Closed-form bounds for a C₁₁H₁₁ radical with one hexagon in the Hubbard model

The molecule is C₁₁H₁₁, with the SMILES [CH2]C(=C)C=C1C=CC(=C)C=C1. Its 11 carbons, numbered in that order, have one π orbital each, and the 11 bonds are 1–2–3, 4–5–6–7–8–9, 10–11, 2–4, 5–11 and 8–10. The Hamiltonian is H = −t Σ hᵢⱼ + U Σ nᵢ↑nᵢ↓, where hᵢⱼ = Σσ (c†ᵢσ cⱼσ + h.c.) hops along a bond. Here t = 1 and U = 6, so energies are in units of t.

We bracket E₀, the lowest energy of this finite lattice model with 11 π electrons, from the bond graph and its spectrum. Working figures are rounded, while bounds come from interval arithmetic.

Bounds are rounded outwards (lower ones down, upper ones up), and working figures to the nearest. Gaps and percentages come from the printed bounds, and a percentage after “at least” is rounded down.

The graph is bipartite, with the six atoms 1, 3, 4, 6, 8 and 11 on one sublattice and five on the other, so by Lieb's theorem the ground state has spin 1/2. Its adjacency matrix A has one zero eigenvalue, and the others are ±x, where y = x² solves y⁵ − 11y⁴ + 41y³ − 61y² + 32y − 2 = 0. So x = 2.2199, 1.8103, 1.3125, 1 and 0.2681. Dropping the repulsion gives E₀ ≥ −2Σx ≥ −13.222.

Langer and Mattis's bound splits H − 16.5 by spin, into two copies of Tσ + 1.5Σsᵢ(nᵢσ − ½), where Tσ is one spin's hopping and sᵢ = 2nᵢ,−σ − 1 = ±1 is conserved. With s the diagonal matrix of those signs, each is at least −½tr√(A² + 2.25 − 1.5(As + sA)). Changing sign on one sublattice reverses only the last term, so by concavity it can be dropped:
E₀ ≥ 16.5 − tr√(A² + 2.25) ≈ 16.5 − 2(2.6792 + 2.3510 + 1.9932 + 1.8028 + 1.5238) − 1.5 = −5.7000, and the certified bound is E₀ ≥ −5.700.

Counting closed walks avoids the eigenvalues. From tr A² = 22, Jensen's inequality gives E₀ ≥ 16.5 − 11√(2 + 2.25) ≥ −6.178. The graph has 11 bonds, 14 two-bond paths, 14 three-bond paths, three three-armed stars and one 6-cycle, so tr A⁴ = 2×11 + 4×14 = 78 and tr A⁶ = 2×11 + 12×14 + 6×14 + 12×3 + 12×1 = 322. The Gauss rule with these moments of y = x² has nodes at the roots of 187y² − 913y + 500, 0.629 and 4.254, with weights 6.839 and 4.161. It can only overestimate √(y + 2.25), whose fourth derivative is negative, so E₀ ≥ −5.716, which recovers 97% of the 0.478 that Jensen lost.

For upper bounds, let the two spins fill the negative levels of −A with opposite staggered potentials ±Δ. At Δ = 2.7, with ω = √(x² + Δ²), each eigenvalue ±x contributes −x²/ω to the hopping energy and Δ/ω to the total staggered moment.

x | eigenvalues | ω | x²/ω | Δ/ω
2.2199 | 2 | 3.4954 | 1.4098 | 0.7724
1.8103 | 2 | 3.2507 | 1.0081 | 0.8306
1.3125 | 2 | 3.0021 | 0.5738 | 0.8994
1.0000 | 2 | 2.8792 | 0.3473 | 0.9378
0.2681 | 2 | 2.7133 | 0.0265 | 0.9951
0.0000 | 1 | 2.7000 | 0.0000 | 1.0000

The hopping energy is −6.7310, and the moment per atom is m = 0.89733. Each atom's double occupancy is (1 − mᵢ²)/4, and uneven moments only lower the total, so this spin-density wave's repulsion is at most 16.5(1 − m²) ≈ 3.2142, and E₀ ≤ −3.516. A self-consistent unrestricted determinant reaches −3.540, with |n↑ − n↓| = 0.95 (1, 3, 9), 0.90 (4), 0.89 (6, 7, 10, 11) and 0.84 (2, 5, 8) on the atoms in brackets.

A product of singlets puts the six-electron ground state on the hexagon {5, 6, 7, 8, 10, 11} (at most −2.6485) and the two-electron one on 2–4 (3 − √13 = −0.6056), and leaves one electron on each of atoms 1, 3 and 9. The other four bonds average to zero, so E₀ ≤ −3.254.

With the unrestricted determinant, −5.700 ≤ E₀ ≤ −3.540, a gap of 61% of that state's binding energy from separate atoms. A Lanczos vector over 213,444 determinants reaches −4.483, so at least 43% of that gap is on the upper side. Redoing the closed-form constructions at other U gives:

U | E₀ ≥ | ≤ spin-density wave | ≤ product of singlets | gap to the best of these
0.5 | −12.071 | −11.861 | −9.040 | 1.8%
1 | −11.090 | −10.525 | −8.162 | 5.4%
2 | −9.488 | −8.113 | −6.645 | 17%
4 | −7.206 | −5.022 | −4.497 | 43%
8 | −4.664 | −2.685 | −2.520 | 74%
16 | −2.615 | −1.366 | −1.306 | 91%